A sum of squares for two coupled anharmonic coordinates

(a) A particle in two dimensions has H = −∇² + V with V = 4x⁴ + 2y⁴ + x²y/4 (ħ²/2m = 1). E₀ is its lowest energy. Enclose E₀ between a sum of squares and a Gaussian.
(b) As in (a), with V = 4x⁴ + 2y⁴ + x²y/2.
(c) As in (a), with V = 4x⁴ + 2y⁴ + 2x²y.

Bounds are rounded outwards (lower ones down, upper ones up). Gaps and percentages come from the rounded numbers as printed.

(a) For any real vector field W, H = ΣAᵢ†Aᵢ + U with Aᵢ = ∂ᵢ + Wᵢ and U = V + div W − |W|². So E₀ ≥ min U.

W = (3x/2, 3y/2) has div W = 3 and |W|² = 9x²/4 + 9y²/4, so
  U = 4x⁴ + 2y⁴ + x²y/4 − 9x²/4 − 9y²/4 + 3
    = 4(x² − y²/32 − 5/16)² + (511/256)(y² − 298/511)² + (1/4)(xy + x/2)² + 3x²/16 + 1973/1022
and E₀ ≥ 1973/1022 > 1.93.

W = (3x/2, y) has div W = 5/2 and |W|² = 9x²/4 + y², so
  U = 4x⁴ + 2y⁴ + x²y/4 − 9x²/4 − y² + 5/2
    = 4(x² + y/32 − 9/32)² + 2(y² − 5/16)² + (63/256)(y + 1/7)² + 1777/896
and E₀ ≥ 1777/896 > 1.98.

W = (5x/3, 4y/3) has div W = 3 and |W|² = 25x²/9 + 16y²/9, so
  U = 4x⁴ + 2y⁴ + x²y/4 − 25x²/9 − 16y²/9 + 3
    = 4(x² + y/32 − 25/72)² + 2(y² − 35/72)² + (125/768)(y + 4/15)² + 1757/864
and E₀ ≥ 1757/864 > 2.03.

Upper bound. Let ψ² be Gaussian with variances (α, β) and mean (0, y₀), so that its kinetic energy is 1/(4α) + 1/(4β). Here ⟨V⟩ = 12α² + 2y₀⁴ + 12y₀²β + 6β² + y₀α/4. With α = 1/4, β = 1/4 and y₀ = 0, E₀ ≤ (1 + 1) + (3/4 + 3/8) = 25/8 < 3.13.

So 2.03 ≤ E₀ ≤ 3.13, a gap of 36% of the zero-point energy. Numerically (uncertified) E₀ ≈ 3.019. On the same scale the lower bounds 1.93, 1.98 and 2.03 miss it by 36%, 34% and 33%, and the upper by 3.7%.

(b) W = (3x/2, 3y/2) has div W = 3 and |W|² = 9x²/4 + 9y²/4, so
  U = 4x⁴ + 2y⁴ + x²y/2 − 9x²/4 − 9y²/4 + 3
    = 4(x² − y²/16 − 5/16)² + (127/64)(y² − 77/127)² + (1/2)(xy + x/2)² + x²/8 + 955/508
and E₀ ≥ 955/508 > 1.87.

W = (5x/3, 4y/3 + 1/15) has div W = 3 and |W|² = 25x²/9 + 16y²/9 + 8y/45 + 1/225, so
  U = 4x⁴ + 2y⁴ + x²y/2 − 25x²/9 − 16y²/9 − 8y/45 + 674/225
    = 4(x² + y/16 − 25/72)² + 2(y² − 649/1440)² + (3/320)(y − 2/9)² + 80893/38400
and E₀ ≥ 80893/38400 > 2.10.

Upper bound. Here ⟨V⟩ = 12α² + 2y₀⁴ + 12y₀²β + 6β² + y₀α/2. With α = 1/4, β = 1/4 and y₀ = 0, E₀ ≤ (1 + 1) + (3/4 + 3/8) = 25/8 < 3.13.

So 2.10 ≤ E₀ ≤ 3.13, a gap of 34% of the zero-point energy (3.02). Numerically (uncertified) E₀ ≈ 3.018. On the same scale the lower bounds 1.87 and 2.10 miss it by 38% and 30%, and the upper by 3.7%.

(c) W = (x, y) has div W = 2 and |W|² = x² + y², so
  U = 4x⁴ + 2y⁴ + 2x²y − x² − y² + 2
    = 4(x² + y/4 − 1/8)² + 2(y² − 3/8)² + (1/4)(y + 1/2)² + 51/32
and E₀ ≥ 51/32 > 1.59.

W = (3x/2, y + 1/4) has div W = 5/2 and |W|² = 9x²/4 + y² + y/2 + 1/16, so
  U = 4x⁴ + 2y⁴ + 2x²y − 9x²/4 − y² − y/2 + 39/16
    = 4(x² + y/4 − 9/32)² + 2(y² − 3/8)² + (1/4)(y + 1/8)² + 235/128
and E₀ ≥ 235/128 > 1.83.

W = (4x/3, 2x²/3 + 4y/3) has div W = 8/3 and |W|² = 4x⁴/9 + 16x²y/9 + 16x²/9 + 16y²/9, so
  U = 32x⁴/9 + 2y⁴ + 2x²y/9 − 16x²/9 − 16y²/9 + 8/3
    = (32/9)(x² + y/32 − 35/128)² + 2(y² − 35/72)² + x²/6 + (47/288)(y + 35/188)² + 117107/60912
and E₀ ≥ 117107/60912 > 1.92.

Upper bound. Here ⟨V⟩ = 12α² + 2y₀⁴ + 12y₀²β + 6β² + 2y₀α. With α = 1/4, β = 1/4 and y₀ = −1/10, E₀ ≤ (1 + 1) + (3/4 + 1013/2500 − 1/20) = 7763/2500 < 3.11.

So 1.92 ≤ E₀ ≤ 3.11, a gap of 40% of the zero-point energy (3.00). Numerically (uncertified) E₀ ≈ 2.994. On the same scale the lower bounds 1.59, 1.83 and 1.92 miss it by 47%, 39% and 36%, and the upper by 3.9%.